Diffusion coefficient of a two-lane exclusion process

Each site of an infinite chain is a rung, with no particle (0), one in the upper (U) or lower (L) lane, or both (2). Strings of adjacent sites change at these rates:
U0 ⇌ 0U: 2 both ways
UL ⇌ 02: 1/2 both ways
20 ⇌ LU: 1/2 both ways
2L ⇌ L2: 1/8 both ways
L0 ⇌ 0L: 1 both ways
LU ⇌ 02: 1/4 both ways
20 ⇌ UL: 1/4 both ways
2U ⇌ U2: 1/16 both ways
U ⇌ L: 2 forward, 1 back
In equilibrium the sites are independent, and 0, U, L, 2 have probabilities 1/6, 1/6, 1/3, 1/3. Particles are conserved, so there is no gap: if nothing else is conserved, hydrodynamics predicts that a wave of small wave number k relaxes at the rate Dk². Bound the Green–Kubo coefficient D.

Bounds are rounded outwards (lower ones down, upper ones up). Percentages come from the printed bounds, and the one after “at least” is rounded down.

The density is 7/6, and the particle number's variance per site is χ = 17/36. By the Varadhan–Spohn formula, Dχ is the infimum of ΣPc(d + δG)². The sum is over the forward moves, of probability P, rate c and particle displacement d, and δG is the change in any weighted count G of local patterns. G = 0 gives Dχ ≤ (1/36)(2) + (1/18)(1/2) + (1/18)(1/2) + (1/9)(1/8) + (1/18) + (1/18)(1/4) + (1/18)(1/4) + (1/18)(1/16) = 61/288, so D ≤ 61/136.

Upper bounds. Let N count a pattern, with * for any site. Scaling one count optimally removes b²/A, where b = ΣPc·d·δG and A = ΣPc·δG². For G = N(2U) − N(U2), the flux Pc splits by (d, δG), apart from (0, 0), as (0, −1): 2/27, (0, 1): 2/27, (1, −2): 73/10368, (1, −1): 217/5184, (1, 0): 479/3456, (1, 1): 31/1296, (1, 2): 1/2592. The distinct gains from a pattern of up to 2 sites that contains no 0, alone or less its mirror image:
G | b | A | D ≤
N(UL) | 1/288 | 197/864 | 0.4485
N(U2) | 1/64 | 787/5184 | 0.4452
N(L2) | 1/288 | 47/288 | 0.4484
N(LU) − N(UL) | −1/144 | 385/1296 | 0.4482
N(2U) − N(U2) | −1/32 | 421/1728 | 0.4401
N(2L) − N(L2) | −1/144 | 85/324 | 0.4482
Together, N(2U) − N(U2), N(2L) − N(L2) and N(LU) − N(UL) have A = [[1263,−906,−714], [−906,1360,760], [−714,760,1540]]/5184 and b = (−1/32, −1/144, −1/144). The weights −A⁻¹b = (0.304, 0.190, 0.0709) remove b·A⁻¹b, and give D ≤ 0.4246.

Lower bounds. Take other reversible rates a, of either sign, on the same moves, such that forward minus backward rates in a window equal h(window less its last site) − h(window less its first). Then ΣPa·δG = 0 for every G, and Cauchy–Schwarz gives Dχ ≥ (ΣPad)²/Σ(Pa²/c).
With each rule padded to 2 sites (an odd extra site goes on the right), take a = 7 for U0→0U, 4 for UL→02, 4 for 20→LU, 1 for 2L→L2, 6 for L0→0L, 3 for LU→02, 3 for 20→UL, and otherwise 0. Then h = 7[U] + 6[L] + 7[2], where brackets test a pattern. So Dχ ≥ (17/12)²/(89/8), and D ≥ 34/89.

Optimizing over all patterns, or all such rates, within a window:
sites | independent choices of a | D ≥ | D ≤ | seconds
2 | 4 | 0.3827 | 0.4246 | <0.01
3 | 10 | 0.4014 | 0.4222 | 0.07
4 | 51 | 0.4195 | 0.4219 | 1
5 | 192 | 0.4202 | – | 3

So 0.4202 ≤ D ≤ 0.4219, a width of 0.40% of the upper bound. The uncorrelated estimate G = 0 is too high by at least 6.3%. With the same rates at other densities (a on 4 sites, G on 3):
density | bound from G = 0 | D ≥ | D ≤
31/110 | 1.096 | 1.077 | 1.082
13/20 | 0.8005 | 0.7659 | 0.7714
45/28 | 0.2300 | 0.2203 | 0.2208
351/190 | 0.1455 | 0.1435 | 0.1436